An electron in a fourfold-symmetric island with 13 facets

In nm, the crystal is cut out by z ≥ 0, x + y ≤ 3, x + 2z ≤ 3 and x + y + 3z ≤ 5, with their images under x → −x, y → −y and x ↔ y. Bound the lowest eigenvalue λ of the continuum −∇² with hard walls, and the confinement energy 38.1λ/m meV for an effective mass of m = 0.13 electron masses.

Bounds are rounded outwards (lower ones down, upper ones up). Gaps, percentages and energies in meV come from the printed bounds.

facet | copies | corners | area | distance from (0, 0, 1/2) | copies×area/distance
z = 0 | 1 | (0, −3, 0), (3, 0, 0), (0, 3, 0), (−3, 0, 0) | 18 | 1/2 | 36
x + y = 3 | 4 | (3, 0, 0), (0, 3, 0), (4/3, 5/3, 2/3), (5/3, 4/3, 2/3) | 10√2/9 | 3√2/2 | 80/27
x + 2z = 3 | 4 | (1, −1, 1), (5/3, −4/3, 2/3), (3, 0, 0), (5/3, 4/3, 2/3), (1, 1, 1), (0, 0, 3/2) | 13√5/6 | 2√5/5 | 65/3
x + y + 3z = 5 | 4 | (1, 1, 1), (5/3, 4/3, 2/3), (4/3, 5/3, 2/3) | √11/18 | 7√11/22 | 44/63

The volume is 3 + 40/9 + 52/9 + 7/27 = 364/27, and a ball of that volume has a lower level (Faber–Krahn), so λ ≥ 4.527. A trial state that is constant on scaled copies of the surface gives λ ≤ π²Σ(area/distance)/(3×volume) ≈ π²×61.328/(3×13.481), at most 14.97.

The section at height z has the area S = 18 − 16z² for 0 ≤ z ≤ 2/3, 34 − 44z + 14z² for 2/3 ≤ z ≤ 1 and 36 − 48z + 16z² for 1 ≤ z ≤ 3/2. By Faber–Krahn in the plane it costs at least V = (2.4048255…)²π/S, so the lowest level of −f″ + Vf is a lower bound. With each slab's least V, integrate −f″ + Vf = 7.04f downwards from f(3/2) = 0:

down to z | largest S | V ≥ | −f′/f
1.4 | 0.1600 | 113 | 13.3
1.3 | 0.6400 | 28.3 | 6.82
1.2 | 1.440 | 12.6 | 4.41
1.1 | 2.560 | 7.09 | 3.06
1 | 4.000 | 4.54 | 2.15
0.9 | 5.740 | 3.16 | 1.44
0.8 | 7.760 | 2.34 | 0.841
0.7 | 10.06 | 1.80 | 0.283
0.6 | 12.24 | 1.48 | −0.275
0.5 | 14.00 | 1.29 | −0.887
0.4 | 15.44 | 1.17 | −1.63
0.3 | 16.56 | 1.09 | −2.69
0.2 | 17.36 | 1.04 | −4.55
0.1 | 17.84 | 1.01 | −9.64
0 | 18.00 | 1.00 | −617

With no node, λ ≥ 7.04. Among states even under x → −x and y → −y, Liu's Crouzeix–Raviart bound (13433 faces) puts the first two levels above 8.18 and 13.8. Given the second, Lehmann–Goerisch turns each Ritz upper bound into a lower one, here with polynomials on 77 tetrahedra:

degree | functions | lower | upper | gap/upper | time
2 | 76 | 8.91 | 9.75 | 8.6% | 10 ms
3 | 284 | 9.425 | 9.475 | 0.53% | 30 ms
4 | 708 | 9.4549 | 9.4611 | 0.066% | 80 ms
6 | 2512 | 9.45877 | 9.45943 | 0.0070% | 0.4 s

With 9.45877 ≤ λ ≤ 9.45943, the energy is 2772.14 to 2772.35 meV, of which Faber–Krahn proves 48% and the slices 74%. The lowest level that is odd under x → −x lies in [13.682, 13.719], by the same method, so it is 1237 to 1249 meV higher.